Delsarte–Yudin bounds for 22 pure states on ℂP² with the Riesz repulsion 1/r⁵

N = 22 pure states of a system with 3 levels act as classical particles. Unit vectors x and y have the distance r = √(1 − |⟨x,y⟩|²). The energy E sums 1/r⁵ over all 231 pairs, and E₀ is its minimum.

Bounds are rounded outwards (lower ones down, upper ones up). Gaps come from the printed bounds, and shares of the gap are rounded so that they add up.

With t = |⟨x,y⟩|², a pair has f(t) = 1/(1 − t)^(5/2). The zonal polynomials of ℂP² are P₁ = (3t − 1)/2, P₂ = (10t² − 8t + 1)/3, P₃ = (35t³ − 45t² + 15t − 1)/4, P₄ = (126t⁴ − 224t³ + 126t² − 24t + 1)/5, … By the addition theorem, each structure factor S_k = 1 + (1/11) Σ_pairs P_k(t) is a sum of squares. For h = Σ c_k P_k,
E = 242 c₀ − 11 h(1) + Σ_pairs (f − h) + 11 Σ_(k≥1) c_k S_k,
so E₀ ≥ 242 c₀ − 11 h(1) if h ≤ f and c₁, c₂, … ≥ 0.

Where should h touch f? The uniform moments are ⟨t^j⟩ = 1/3, 1/6, 1/10, 1/15, … If S₁ to S_m vanished, a particle's 21 partners would have Σ t^j = 22⟨t^j⟩ − 1 = 19/3, 8/3, 6/5, 7/15, … up to j = m. Rule m, the Gauss or Radau quadrature for these sums, puts w partners at each root t of a polynomial. As f's derivatives are nonnegative, its Hermite interpolant there is an h ≤ f. Each has c_k ≥ 0, and proves E₀ ≥ 11 Σ w f. The last column is the rule's own 1 + Σ w P_(m+1)(t), which no real configuration can make negative. All entries are calculated from the unrounded t and w.
m | polynomial | t (w) | f(t) | lower bound | S_(m+1)
1 | 63t − 19 | 0.302 (21) | 2.453 | 566 | −2.5
2 | t(19t − 8) | 0 (5.96), 8/19 (15.04) | 1.000, 3.921 | 714.3 | −0.68
3 | 65t² − 34t + 2 | 0.068 (8.33), 0.456 (12.67) | 1.191, 4.572 | 746.1 | 2.0
At m = 4, the rule has a root outside (0, 1). Rule 3 has S₅ = 1.6, S₆ = −0.24, S₇ = 1.4, S₈ = 1.3, S₉ = 1.0.

For an explicit h of degree 3, round the nodes to 0.05, 0.05, 0.45, 0.45 (doubled where h is tangent). Calculated unrounded and shown to 3 decimals, f's divided differences are
order 0: 1.137, 1.137, 4.458, 4.458
order 1: 2.992, 8.302, 20.261
order 2: 13.275, 29.899
order 3: 41.56
h = 1.137 + 2.992(t − 0.05) + 13.275(t − 0.05)² + 41.56(t − 0.05)²(t − 0.45)
= 0.974 + 3.638t − 9.583t² + 41.56t³
= 4.745 + 13.939 P₁ + 13.155 P₂ + 4.75 P₃.
Here f − h = (t − 0.05)²(t − 0.45)² f⁽⁴⁾(ξ)/24 ≥ 0, h(1) = 36.589 and E₀ ≥ 745.

Rule 3 violates S₆ ≥ 0. Linear programs go further, with h ≤ f proved in interval arithmetic.
degree | k > 3 held at S_k ≈ 0 | nearest shells t (w) with w ≥ 0.01, uncertified | lower bound | next S_k ≤ −0.002 (k ≤ 16) | seconds
6 | 6 | 0 (1.15), 0.083 (7.33), 0.457 (12.52) | 747.04 | – | 0.06

The best of 1000 numerical descents has, numerically, 6 kinds of site (6 + 6 + 3 + 3 + 3 + 1), with t from 0.001 to 0.533. Its verified energy gives 747.04 ≤ E₀ ≤ 756.99. Relative to the upper bound, the gap is 25% at degree 1, 5.6% at 2, 1.4% at 3 and 1.3% at 6.

Of the remaining gap of 9.95, Σ (f − h) supplies 60.8% (all shares are uncertified, and from unrounded values). Here the trial's pairs are assigned to the relaxed optimum's nearest shell in t:
r | partners, relaxed | partners, trial | share of gap
0.737 | 12.5 | 12.55 | 47.2%
0.957 | 7.33 | 5.73 | 12.8%
1.000 | 1.15 | 2.73 | 0.8%
The S_k supply 39.2%. Forbidding P_k at degree 6 adds the last column to the relative gap. A 0 means zero within the solvers' tolerance.
k | c_k | relaxed S_k | trial S_k | share of gap | loss
1 | 14.3 | 0 | 2.0×10⁻⁵ | under 0.1% | 62%
2 | 13.8 | 0 | 0.0011 | 1.6% | 22%
3 | 5.29 | 0 | 0.026 | 15.4% | 4.0%
4 | 0 | 2.0 | 2.2 | 0% | 0
5 | 0 | 1.5 | 1.0 | 0% | 0
6 | 0.348 | 0 | 0.58 | 22.2% | 0.11%

No slack term can exceed the gap, so a ground state has every r ≥ 0.52 (by interval bounds on the last f − h; the trial's least is 0.684) and S₁ ≤ 9.95/(11c₁) ≤ 0.064.